Saturation field of competing exchange on a modulated face-centred cubic lattice, J = (−1, 0.6, 0.4)

Spins 1/2 sit on an infinite face-centred cubic lattice with a periodic pattern of couplings. Its 3D cell has four sites (A1 to A4), and A2(0,1,0) is A2 shifted by (0,1,0) cells. Each cell's 24 bonds form three symmetry classes:
class 1, J₁ = −1: A1–A2(0,1,0), A1–A3(0,1,0), A1–A4, A2–A3, A2–A4(0,−1,0), A3–A4(0,−1,0) (making tetrahedra)
class 2, J₂ = 0.6: A1–A2(0,0,−1), A1–A3(1,0,0), A1–A4(1,0,−1), A2–A3(1,0,1), A2–A4(1,0,0), A3–A4(0,0,−1) (making tetrahedra)
class 3, J₃ = 0.4: A1–A2, A1–A2(0,1,−1), A1–A3, A1–A3(1,1,0), A1–A4(1,0,0), A1–A4(0,0,−1), A2–A3(1,0,0), A2–A3(0,0,1), A2–A4, A2–A4(1,−1,0), A3–A4, A3–A4(0,−1,−1) (making a connected net)
H = Σ J Sᵢ·Sⱼ − h Σ Sᶻᵢ counts each bond once, with ħ = 1. Bound h*, the least h at which the fully polarized state is a ground state.

Bounds are rounded outwards (lower ones down, upper ones up), and a tiny safety margin can shift even round values. Gaps come from the printed bounds.

Let p₁, p₂, p₃ average the singlet projector Π = 1/4 − S·S by class, and n average ν = 1/2 − Sᶻ. A cell's energy exceeds the polarized state's by 6p₁ − 3.6 p₂ − 4.8 p₃ + 4hn. Since 0 ≤ Πᵢⱼ ≤ νᵢ + νⱼ, and the antiferromagnetic couplings sum to 4.2 at A1, h* ≤ 4.2.

Give a magnon, or one flipped spin, the amplitudes u = 1, −1, −1, 1 on A1, A2, A3, A4, changing sign with each step along the second or third axis. A bond's Π is then (Δu)²/2, and by class Σ(Δu)² is 0, 4 × 2² = 16 and 8 × 2² = 32. So h* ≥ (0.6 × 16 + 0.4 × 32)/(2 × 4) = 14/5 = 2.8.

A search for compact bound states of two, three or four magnons found none that beats one magnon.

Spread the coefficients of 6p₁ − 3.6 p₂ − 4.8 p₃ + 4hn over a cluster to make an operator W, perhaps with added terms whose weights cancel over equivalent places. If W ≥ 0, then summing its symmetry copies shows that no state lies below the polarized one, so h* ≤ h. Here are two of 24 clusters tried with tuned weights, each the best trade-off of bound and simplicity in its size range:
I, a class-1 triangle with three of its 22 neighbours: A1, A4, A2(0,1,0), A2, A1(0,0,1), A4(1,0,0)
II, a class-2 tetrahedron with four of its 24 neighbours: A1, A2(0,0,−1), A3(1,0,0), A4(1,0,−1), A1(1,0,0), A4(1,0,0), A3(1,1,0), A2(1,0,−1)
The table has the best h at which a search by Newton's method certified each, to 0.001, with the number of free weights in brackets.
cluster | sites | equal weights | tuned weights | added pair terms | added three-site terms | gap relative to 2.800 | seconds
I | 6 | 3.950 | 2.846 (1) | none free | none free | 1.6% | 0.8
II | 8 | 3.899 | 2.801 (13) | 2.801 (37) | 2.801 (109) | 0.036% | 1

At h = 2.85, number the sites of I from 1 to 6 and share out these weights evenly:
Π, class 1, total 6: 6 over 1–2, 1–3, 2–3
Π, class 2, total −3.6: −3.6 over 4–5, 4–6, 5–6
Π, class 3, total −4.8: −4.8 over 1–4, 1–6, 2–4, 2–5, 3–5, 3–6
ν, total 11.4: 3.45 over 1, 2, 3; 7.95 over 4, 5, 6
With 1 to 6 flipped spins, W's lowest levels are 0.0022, 0.24, 0.70, 2.5, 6.1, 11. Interval Cholesky factorization proves W ≥ 0.0022 outside the polarized state, where it vanishes, so h* ≤ 2.85. The table's 2.846 comes from a separate certificate at that h, with the weights tuned to seven decimals.

The best upper bound is the table's entry for II with tuned weights, whose certificate isn't printed. So 2.800 ≤ h* ≤ 2.801. The two sides are only 0.001 apart.